The saturation field of the spin-(1, 2) XXZ chain with biquadratic exchange

Each cell n ∈ ℤ has spins aₙ and bₙ of lengths 1 and 2 (ħ = 1), and

H = H₀ − h Sᶻ_total, with H₀ = Σₙ [aˣₙbˣₙ + aʸₙbʸₙ + bˣₙaˣₙ₊₁ + bʸₙaʸₙ₊₁ + 0.5 (aᶻₙbᶻₙ + bᶻₙaᶻₙ₊₁) − 0.1 [(aₙ·bₙ)² + (bₙ·aₙ₊₁)²]].

Bracket h_sat, the least h at which the polarized state is a ground state.

Bounds and percentage ranges are rounded outwards (lower ends down, upper ends up), but values after ≈ are rounded to the nearest. Excesses come from the printed numbers.

The polarized state has ⟨H₀⟩ = 2 × 0.5 × 2 − 2 × 0.1 × 4 = 1.2 per cell. A magnon (one spin lowered by a step) of momentum k costs an eigenvalue of h + T, where the Hermitian matrix T has

T_aa = −1.6, T_bb = −0.8, T_ab = 0.9√2 (1 + e^(−ik)).

With u = cos k, det(h + T) = h² − 2.4h − 3.24u − 1.96. This is h² − 2.4h − 5.2 at k = 0 and (h − 1.6)(h − 0.8) at k = π. Over all k, the largest root in h occurs at k = 0. Below it a magnon lowers the energy, so h_sat ≥ h₁ = (6 + √166)/5 ≈ 3.77682.

N magnons that change H₀ by E prove h_sat ≥ −E/N. A site named twice is lowered twice. Each row below limits the span from the first magnon to the last, in sites ordered a₁, b₁, a₂, …, which cramps the larger N.

N | greatest span | states | momentum | mean span | h_sat ≥ | above h₁?
2 | 48 | 98 | 0 | 2.7 | 3.8142 | yes
3 | 24 | 649 | 0 | 8.4 | 3.8095 | yes
4 | 12 | 885 | 0 | 7.3 | 3.7866 | yes
5 | 8 | 872 | 0 | 6.0 | 3.6588 | no
6 | 6 | 662 | 0 | 5.1 | 3.3577 | no

The two magnons favour a₁a₁ (15%), a₁b₁ (11%) and b₁a₂ (11%), with the rest spread over other configurations. A matrix-product state of bond dimension 16 has ⟨H₀⟩ ≤ −0.43952 and ⟨Sᶻ⟩ ≥ 2.57073 per cell, which gives h_sat ≥ (1.2 + 0.43952)/(3 − 2.57073) ≥ 3.8193.

From above, H is the sum of the translates of

K = aˣ₁bˣ₁ + aʸ₁bʸ₁ + bˣ₁aˣ₂ + bʸ₁aʸ₂ + (1/2) (aᶻ₁bᶻ₁ + bᶻ₁aᶻ₂) − (1/10) [(a₁·b₁)² + (b₁·a₂)²] − h[(1/2) (aᶻ₁ + aᶻ₂) + bᶻ₁],

whose polarized state lies below all its states with 1, 2, 3 and 4 magnons beyond h ≈ 3.777, 3.919, 3.595 and 3.145 respectively (no larger number needs more than the highest of these), so h_sat ≤ 3.919. Longer runs of sites, and added terms that cancel between translates, give these upper bounds:

best cluster tried of each length | equal shares | best terms added | excess over 3.8193 | time
a₁b₁a₂ | 3.919 | 3.919 | 2.6% | 0.1 s
a₁…b₂ | 5.115 | 3.893 | 1.9% | 0.3 s
a₁…a₃ | 4.583 | 3.872 | 1.4% | 1 s

So 3.8193 ≤ h_sat ≤ 3.872, which exceeds h₁ by 1.1 to 2.6%. The lower bound comes from the matrix-product state, and the upper from the row a₁…a₃, by separate certificates that are not printed.

With coupling g on (aₙ·bₙ)² + (bₙ·aₙ₊₁)², and 2, 3 and 4 magnons kept within spans of only 32, 16 and 10 sites, which can understate or hide their binding:

g | h₁ | reached at | from 2 to 4 magnons | best upper bound on a₁…a₃
−0.05 | (27 + √2969)/20 ≈ 4.0744 | k = 0 | not needed | 4.0745
−0.15 | (21 + √2361)/20 ≈ 3.4795 | k = 0 | 3.7947 (N = 2) | 3.8721
−0.2 | (9 + √521)/10 ≈ 3.1825 | k = 0 | 3.8793 (N = 2) | 3.9364
−0.3 | (3 + 3√11)/5 ≈ 2.5900 | k = 0 | 4.1568 (N = 2) | 4.1813
−0.4 | 2 | k = 0 | 4.4915 (N = 2) | 4.5016